At which order in the interaction does each density-matrix bound fail? H₂GeSiH₂, (4e, 4o)

The model geometry is Cs, with these bond lengths in Å: Ge–Si 2.21; Si–H1, Si–H2 1.49; Ge–H3, Ge–H4 1.54. Angles: H1–Si–Ge 117°, H3–Ge–Si 119°. Dihedrals: H1–Si–Ge–H3 −43°, H2–Si–Ge–H3 −179°. H is the Coulomb Hamiltonian of 4 electrons in the 4 active orbitals of a ¹A′ CASSCF/cc-pVDZ solution, with 23 inner orbitals (16 a′, 7 a″) kept full. The orbitals listed are the canonical Hartree–Fock orbitals of this H. This finite model is defined by its integrals in double precision, and its lower bounds say nothing about the continuum.

Orbitals (Cs labels; main atomic weights):
1 (a′): σ(Ge–Si); Ge 4p 34%, Si 3p 32%, Si 3s 14%
2 (a′): π(Ge–Si); Si 3p 44%, Ge 4p 43%
3 (a′): π*(Ge–Si); Ge 4p 47%, Si 3p 44%
4 (a′): σ*(Ge–Si); Si 3p 24%, Ge 4p 22%, Ge 4s 21%

The determinant Φ with occupations |2200⟩ lies at −2366.5233 hartree. E is H's lowest singlet eigenvalue, in millihartree (mEh) from there, and −E will be called the correlation energy. Now let F be Φ's Fock operator and H(λ) = F + λ(H − F), with integrals again in double precision. E(λ) is its lowest singlet eigenvalue minus ⟨Φ|H(λ)|Φ⟩. How do the lower bounds on E(λ)/λ² depend on λ?

Energy bounds are rounded outwards (lower ones down, upper ones up). The gaps and percentages that follow come from the printed numbers, and are rounded up where marked ≤.

⟨H⟩ is linear in the one- and two-electron density matrices (the moments), so its minimum under conditions that every state obeys is a lower bound, here certified in interval arithmetic. The minimizing moments are called the optimum. With annihilators a, occupations n = a†a and their total N, ⟨B†B⟩ ≥ 0 for any linear combination B of monomials aa (D), a†a† (Q) or a†a (G). For aaa (T1) or a†aa (T2), the three-electron terms cancel in ⟨B†B + BB†⟩ ≥ 0. The moments are spin-invariant, and obey the sum rules ⟨X(N − 4)⟩ = ⟨XS_z⟩ = 0 for X = 1 or a†a.

The orbital energies are −510, −289, 64, 339 mEh. As λ → 0, E/λ² tends to the MP2 energy. In it, moving electrons i,j → a,b gives −c(x² + y² − xy)/Δ, with the repulsion integrals x = (i,a|j,b) and y = (i,b|j,a), the rise Δ in orbital energies, and c = 1, 2 or 4 orderings of the indices. The largest terms are:
2,2 → 3,3: (2,3|2,3) = 98, so −98²/706 = −13.6
1,2 → 3,4: (1,3|2,4) = 10 and (1,4|2,3) = 56, so −4×(10² + 56² − 10×56)/1202 = −8.9
1,1 → 4,4: (1,4|1,4) = 74, so −74²/1698 = −3.2
2,2 → 4,4: (2,4|2,4) = 23, so −23²/1256 = −0.4
1,1 → 3,3: (1,3|1,3) = 19, so −19²/1148 = −0.3
From unrounded integrals, all terms add up to −26.30 (uncertified).

Bounds on E/λ², from above by the numerically exact full-CI state Ψ, with each gap as a share of that correlation energy. Pauli caps each spin orbital at one electron, and – was not solved.
λ | weight of Φ | upper | D+Pauli | DQ | DG | DQG | DQG+T1 | DQG+T1+T2
1/32 | 0.99997 | −26.5784 | −3715 (13878%) | −61.2 (130%) | −27.390 (3.1%) | −26.802 (0.84%) | −26.5786 (≤ 0.00076%) | –
1/16 | 0.99988 | −26.8680 | −1900 (6972%) | −62.0 (131%) | −27.696 (3.1%) | −27.096 (0.85%) | −26.8688 (0.0030%) | –
1/8 | 0.9995 | −27.4691 | −994 (3519%) | −63.6 (132%) | −28.334 (3.1%) | −27.709 (0.87%) | −27.4719 (0.010%) | −27.4692 (≤ 0.00037%)
1/4 | 0.9978 | −28.7679 | −545 (1794%) | −67.0 (133%) | −29.728 (3.3%) | −29.039 (0.94%) | −28.7794 (0.040%) | −28.7680 (≤ 0.00035%)
1/2 | 0.9888 | −31.8515 | −330 (936%) | −75.1 (136%) | −33.118 (4.0%) | −32.227 (1.2%) | −31.9048 (0.17%) | −31.8516 (≤ 0.00032%)
1 | 0.917 | −41.4217 | −249 (501%) | −97.9 (136%) | −43.98 (6.2%) | −42.734 (3.2%) | −41.627 (0.50%) | −41.4218 (≤ 0.00025%)
2 | 0.234 | −87.7750 | −244.7 (179%) | −207.4 (136%) | −91.47 (4.2%) | −89.287 (1.7%) | −88.020 (0.28%) | −87.7774 (0.0027%)
−1/2 | 0.9948 | −22.5181 | −359 (1494%) | −50.6 (125%) | −23.199 (3.0%) | −22.753 (1.0%) | −22.5457 (0.12%) | −22.5183 (≤ 0.00089%)
−1 | 0.985 | −19.7259 | −203.4 (931%) | −43.5 (121%) | −20.384 (3.3%) | −20.010 (1.4%) | −19.8055 (0.40%) | −19.7260 (≤ 0.00051%)
seconds at λ = 1 | – | – | 0.01 | 0.01 | 0.01 | 0.02 | 0.02 | 0.07

If a gap in E goes as λᵖ, then doubling λ multiplies the gap in E/λ² by 2ᵖ⁻².
conditions | λ | p
D+Pauli | 1/32 to 1/16 | 2 + log₂(1873.132/3688.4216) = 1.0
DQ | 1/32 to 1/16 | 2 + log₂(35.132/34.6216) = 2.0
DG | 1/32 to 1/16 | 2 + log₂(0.828/0.8116) = 2.0
DQG | 1/32 to 1/16 | 2 + log₂(0.228/0.2236) = 2.0
DQG+T1 | 1/8 to 1/4 | 2 + log₂(0.0115/0.0028) = 4.0
To judge by these couplings: D+Pauli fails already at first order; DQ, DG and DQG get the second-order (MP2) term wrong; DQG+T1 has an error that falls much faster than λ²; DQG+T1+T2 is too tight to measure.

An eigenvalue is the least value of a condition's mean square over B with coefficients of norm 1. These are uncertified, like the moments below (– if above −10⁻⁵).
λ | 1/8 | 1/4 | 1/2 | 1 | 2 | −1/2 | −1
G at the DQ optimum | −0.0034 | −0.015 | −0.070 | −0.34 | −1.0 | −0.032 | −0.089
T1 at the DQG optimum | −0.00002 | −0.00010 | −0.00062 | −0.0035 | −0.031 | −0.00009 | −0.00031
T2 at the DQG optimum | −0.00004 | −0.00018 | −0.0010 | −0.0052 | −0.050 | −0.00016 | −0.00058

At λ = 1/4, the DQ optimum violates G, for example on orbitals 1 [σ(Ge–Si)], 2 [π(Ge–Si)], 3 [π*(Ge–Si)] and 4 [σ*(Ge–Si)]. Take B₁ = a†₄↑a₁↑, B₂ = a†₃↓a₂↓ and B₃ = a†₂↑a₃↑.
rounded mean of | Ψ | DQ
B₁†B₁ = n₁↑(1−n₄↑) = n₁↑ − n₁↑n₄↑ | 0.9996 | 0.9981
B₂†B₂ = n₂↓(1−n₃↓) = n₂↓ − n₂↓n₃↓ | 0.9982 | 0.9981
B₃†B₃ = (1−n₂↑)n₃↑ = n₃↑ − n₂↑n₃↑ | 0.0018 | 0.0019
B₁†B₂ = a†₁↑a₄↑a†₃↓a₂↓ = −a†₁↑a†₃↓a₄↑a₂↓ | 0.0005 | 0.0000
B₁†B₃ = a†₁↑a₄↑a†₂↑a₃↑ = −a†₁↑a†₂↑a₄↑a₃↑ | −0.0095 | −0.0439
B₂†B₃ = a†₂↓a₃↓a†₂↑a₃↑ = a†₂↑a†₂↓a₃↓a₃↑ | −0.0393 | −0.0462
For B = B₁ + B₂ + 16B₃, the last column gives ⟨B†B⟩ = 0.9981 + 0.9981 + 256×0.0019 + 2×0.0000 − 32×0.0439 − 32×0.0462 = −0.4006, against 0.8980 in Ψ.

At λ = 1/4, the DQG optimum violates T1, for example on orbitals 1 [σ(Ge–Si)], 2 [π(Ge–Si)], 3 [π*(Ge–Si)] and 4 [σ*(Ge–Si)]. Take B₁ = a₄↓a₃↑a₁↑ and B₂ = a₃↓a₃↑a₂↑ (braces are anticommutators).
rounded mean of | Ψ | DQG
{B₁†, B₁} = n₁↑n₃↑n₄↓ + (1−n₁↑)(1−n₃↑)(1−n₄↓) = 1 − n₁↑ − n₃↑ − n₄↓ + n₁↑n₃↑ + n₁↑n₄↓ + n₃↑n₄↓ | 0.00030 | 0.00025
{B₂†, B₂} = n₂↑n₃↑n₃↓ + (1−n₂↑)(1−n₃↑)(1−n₃↓) | 0.00004 | 0.00003
{B₁†, B₂} = [n₃↑ + (1−n₃↑)]a†₁↑a†₄↓a₃↓a₂↑ = a†₁↑a†₄↓a₃↓a₂↑ | −0.00011 | −0.00018
For B = B₁ + 2B₂, the last column gives ⟨B†B + BB†⟩ = 0.00025 + 4×0.00003 − 4×0.00018 = −0.00035, against 0.00002 in Ψ.

At λ = 2, the DQ optimum violates G, for example on orbitals 1 [σ(Ge–Si)], 2 [π(Ge–Si)], 3 [π*(Ge–Si)] and 4 [σ*(Ge–Si)]. Take B₁ = a†₄↓a₃↓ and B₂ = a†₁↑a₂↑.
rounded mean of | Ψ | DQ
B₁†B₁ = n₃↓(1−n₄↓) = n₃↓ − n₃↓n₄↓ | 0.589 | 0.008
B₂†B₂ = (1−n₁↑)n₂↑ = n₂↑ − n₁↑n₂↑ | 0.116 | 0.008
B₁†B₂ = a†₃↓a₄↓a†₁↑a₂↑ = a†₁↑a†₃↓a₄↓a₂↑ | −0.168 | −0.673
In the last column the cross term's size exceeds the Cauchy–Schwarz limit √(0.008×0.008) = 0.008. For B = B₁ + B₂, ⟨B†B⟩ = 0.008 + 0.008 − 2×0.673 = −1.330, against 0.369 in Ψ.

At λ = 2, the DQG optimum violates T1, for example on orbitals 1 [σ(Ge–Si)], 2 [π(Ge–Si)] and 3 [π*(Ge–Si)]. Take B₁ = a₃↓a₂↑a₁↑ and B₂ = a₃↓a₃↑a₂↑.
rounded mean of | Ψ | DQG
{B₁†, B₁} = n₁↑n₂↑n₃↓ + (1−n₁↑)(1−n₂↑)(1−n₃↓) = 1 − n₁↑ − n₂↑ − n₃↓ + n₁↑n₂↑ + n₁↑n₃↓ + n₂↑n₃↓ | 0.050 | 0.065
{B₂†, B₂} = n₂↑n₃↑n₃↓ + (1−n₂↑)(1−n₃↑)(1−n₃↓) | 0.014 | 0.006
{B₁†, B₂} = −[n₂↑n₃↓ − (1−n₂↑)(1−n₃↓)]a†₁↑a₃↑ = (1 − n₂↑ − n₃↓)a†₁↑a₃↑ | 0.026 | 0.044
In the last column the cross term's size exceeds the Cauchy–Schwarz limit √(0.065×0.006) = 0.020. For B = B₁ − 2B₂, ⟨B†B + BB†⟩ = 0.065 + 4×0.006 − 4×0.044 = −0.087, against 0.002 in Ψ.

At λ = −1, the DG optimum violates Q, for example on orbitals 1 [σ(Ge–Si)], 2 [π(Ge–Si)], 3 [π*(Ge–Si)] and 4 [σ*(Ge–Si)]. Take B₁ = a†₄↑a†₄↓, B₂ = a†₃↑a†₃↓, B₃ = a†₂↑a†₂↓ and B₄ = a†₁↑a†₁↓.
rounded mean of | Ψ | DG
B₁†B₁ = (1−n₄↑)(1−n₄↓) = 1 − n₄↑ − n₄↓ + n₄↑n₄↓ | 0.9935 | 0.9936
B₂†B₂ = (1−n₃↑)(1−n₃↓) = 1 − n₃↑ − n₃↓ + n₃↑n₃↓ | 0.9859 | 0.9862
B₃†B₃ = (1−n₂↑)(1−n₂↓) = 1 − n₂↑ − n₂↓ + n₂↑n₂↓ | 0.0090 | 0.0092
B₄†B₄ = (1−n₁↑)(1−n₁↓) = 1 − n₁↑ − n₁↓ + n₁↑n₁↓ | 0.0014 | 0.0016
B₁†B₂ = a₄↓a₄↑a†₃↑a†₃↓ = a†₃↑a†₃↓a₄↓a₄↑ | 0.0017 | 0.0026
B₁†B₃ = a₄↓a₄↑a†₂↑a†₂↓ = a†₂↑a†₂↓a₄↓a₄↑ | 0.0136 | 0.0185
B₁†B₄ = a₄↓a₄↑a†₁↑a†₁↓ = a†₁↑a†₁↓a₄↓a₄↑ | 0.0350 | 0.0417
B₂†B₃ = a₃↓a₃↑a†₂↑a†₂↓ = a†₂↑a†₂↓a₃↓a₃↑ | 0.0931 | 0.0956
B₂†B₄ = a₃↓a₃↑a†₁↑a†₁↓ = a†₁↑a†₁↓a₃↓a₃↑ | 0.0131 | 0.0189
B₃†B₄ = a₂↓a₂↑a†₁↑a†₁↓ = a†₁↑a†₁↓a₂↓a₂↑ | 0.0017 | 0.0009
For B = B₁ + B₂ − 11B₃ − 11B₄, the last column gives ⟨B†B⟩ = 0.9936 + 0.9862 + 121×0.0092 + 121×0.0016 + 2×0.0026 − 22×0.0185 − 22×0.0417 − 22×0.0956 − 22×0.0189 + 242×0.0009 = −0.3338, against 0.2470 in Ψ.

The DQ gap is 22 times the DG gap with repulsion (λ = 1), and 36 times it with attraction (λ = −1).